Closed walks for free fermions on the infinite square lattice of linked tetrahedra

Each site has one fermion mode, and the number of particles is free. Letters name the sites of a cell, subscripts give the cell's coordinates, and H is the sum of h over all translations. Enclose the ground-state energy per cell, e₀, for
  (a) h = (−a₀₀†b₀₀ − b₀₀†c₀₀ − c₀₀†d₀₀ − a₀₀†d₀₀ − 2a₀₀†c₀₀ − 2b₀₀†d₀₀ − 2c₀₀†a₁₀ − 2d₀₀†b₀₁ + h.c.)
  (b) h = (−a₀₀†b₀₀ − b₀₀†c₀₀ − c₀₀†d₀₀ − a₀₀†d₀₀ − a₀₀†c₀₀ − b₀₀†d₀₀ − c₀₀†a₁₀ − d₀₀†b₀₁ + h.c.) + 2a₀₀†a₀₀ + 2b₀₀†b₀₀ + 2c₀₀†c₀₀ + 2d₀₀†d₀₀
  (c) h = (−a₀₀†b₀₀ − b₀₀†c₀₀ − c₀₀†d₀₀ − a₀₀†d₀₀ − 3a₀₀†c₀₀ − 3b₀₀†d₀₀ − 3c₀₀†a₁₀ − 3d₀₀†b₀₁ + h.c.)
  (d) h = (−a₀₀†b₀₀ − b₀₀†c₀₀ − c₀₀†d₀₀ − a₀₀†d₀₀ − a₀₀†c₀₀ − b₀₀†d₀₀ − 3c₀₀†a₁₀ − 3d₀₀†b₀₁ + h.c.)

Bounds, including intermediate ones, are rounded outwards (lower ones down, upper ones up). Percentages come from the rounded numbers as printed.

(a) Let T be the one-particle matrix, with traces per cell. Filling its negative levels gives e₀ = (tr T − S)/2, with S = tr |T|. S is bounded through the traces of powers of T, which are sums over closed walks. Here tr T = 0. Applied to each site's unit vector, T, T² and T³ give the nonzero amplitudes (with × marking repeats)
  site a (and b, c, d, in another order): {−2 ×2, −1 ×2}, {2 ×5, 4 ×4, 10}, {−36, −32, −24 ×2, −12, −8 ×6, −4 ×8, −2 ×4}
Their squared norms add up to tr T² = 4·10 = 40, tr T⁴ = 4·184 = 736 and tr T⁶ = 4·4144 = 16576. By Hölder's inequality, √((tr T²)³/tr T⁴) ≤ S ≤ √(n tr T²) for n sites. That is √(40³/736) ≤ S ≤ √(4·40), or 9.3250 ≤ S ≤ 12.6492.

By the rows' sums of absolute values, every level has a size x between 0 and 6. Sum over the levels a polynomial that is nonnegative there, and whose only odd power is x:
  (2x − 5)²(6 − x)(x + 11) = −4x⁴ + 339x² − 1445x + 1650, so S ≤ (−4·736 + 339·40 + 1650·4)/1445 ≤ 11.9142
  (x² − 7x + 10)²(x² + 14x + 59) = x⁶ − 68x⁴ + 2211x² − 6860x + 5900, so S ≤ (16576 − 68·736 + 2211·40 + 5900·4)/6860 = 2806/245 ≤ 11.4531
  x(x − 4)²(6 − x)(7x² + 98x + 400) = −7x⁶ + 524x⁴ − 16192x² + 38400x, so S ≥ (7·16576 − 524·736 + 16192·40)/38400 = 9.845
Finally, e₀ = −S/2.

Hence −5.7266 ≤ e₀ ≤ −4.9225, a gap of 16% of the upper bound's depth below the spectrum's mean (at 0). A grid of wavevectors gives −5.439 (uncertified).

(b) Here tr T = 8. Applied to each site's unit vector, T, T² and T³ give the nonzero amplitudes
  site a (and b, c, d): {−1 ×4, 2}, {−4, −2 ×3, 1 ×6, 8}, {−19, −9 ×3, −1 ×12, 4 ×6, 26}
So tr T² = 4·8 = 32, tr T⁴ = 4·98 = 392 and tr T⁶ = 4·1388 = 5552. By Hölder's inequality, √(32³/392) ≤ S ≤ √(4·32), or 9.1428 ≤ S ≤ 11.3138.

Now x ≤ 6:
  (2x − 5)²(6 − x)(x + 11) = −4x⁴ + 339x² − 1445x + 1650, so S ≤ (−4·392 + 339·32 + 1650·4)/1445 = 3176/289 ≤ 10.9897
  (x² − 6x + 8)²(x² + 12x + 44) = x⁶ − 48x⁴ + 1200x² − 3456x + 2816, so S ≤ (5552 − 48·392 + 1200·32 + 2816·4)/3456 = 2275/216 ≤ 10.5325
Finally, e₀ = (8 − S)/2.

Hence −1.2663 ≤ e₀ ≤ −0.5714, a gap of 15% of the upper bound's depth below the spectrum's mean (at 4). A grid of wavevectors gives −1.185.

(c) Here tr T = 0. Applied to each site's unit vector, T, T² and T³ give the nonzero amplitudes
  site a (and b, c, d): {−3 ×2, −1 ×2}, {2, 3 ×4, 6 ×2, 9 ×2, 20}, {−99, −93, −49 ×2, −27 ×2, −18 ×5, −9 ×6, −6 ×2, −3 ×4}
So tr T² = 4·20 = 80, tr T⁴ = 4·674 = 2696 and tr T⁶ = 4·26924 = 107696. By Hölder's inequality, √(80³/2696) ≤ S ≤ √(4·80), or 13.7808 ≤ S ≤ 17.8886.

Now x ≤ 8:
  (x − 4)²(8 − x)(x + 16) = −x⁴ + 176x² − 1152x + 2048, so S ≤ (−2696 + 176·80 + 2048·4)/1152 = 2447/144 ≤ 16.9931
  (x² − 9x + 17)²(x² + 18x + 98) = x⁶ − 111x⁴ + 6051x² − 24786x + 28322, so S ≤ (107696 − 111·2696 + 6051·80 + 28322·4)/24786 ≤ 16.3725
Finally, e₀ = −S/2.

Hence −8.1863 ≤ e₀ ≤ −6.8904, a gap of 19% of the upper bound's depth below the spectrum's mean (at 0). A grid of wavevectors gives −7.874.

(d) Here tr T = 0. Applied to each site's unit vector, T, T² and T³ give the nonzero amplitudes
  site a (and b, c, d): {−3, −1 ×3}, {2 ×3, 3 ×6, 12}, {−45, −25 ×3, −9 ×3, −6 ×7, −3 ×9}
So tr T² = 4·12 = 48, tr T⁴ = 4·210 = 840 and tr T⁶ = 4·4476 = 17904. By Hölder's inequality, √(48³/840) ≤ S ≤ √(4·48), or 11.4741 ≤ S ≤ 13.8565.

Now x ≤ 6:
  (x − 3)²(6 − x)(x + 12) = −x⁴ + 99x² − 486x + 648, so S ≤ (−840 + 99·48 + 648·4)/486 = 1084/81 ≤ 13.3828
  (x² − 7x + 11)²(x² + 14x + 60) = x⁶ − 65x⁴ + 2225x² − 7546x + 7260, so S ≤ (17904 − 65·840 + 2225·48 + 7260·4)/7546 ≤ 13.1387
  x(x − 4)²(6 − x)(7x² + 98x + 400) = −7x⁶ + 524x⁴ − 16192x² + 38400x, so S ≥ (7·17904 − 524·840 + 16192·48)/38400 = 9633/800 ≥ 12.0412
Finally, e₀ = −S/2.

Hence −6.5694 ≤ e₀ ≤ −6.0206, a gap of 9.1% of the upper bound's depth below the spectrum's mean (at 0). A grid of wavevectors gives −6.487.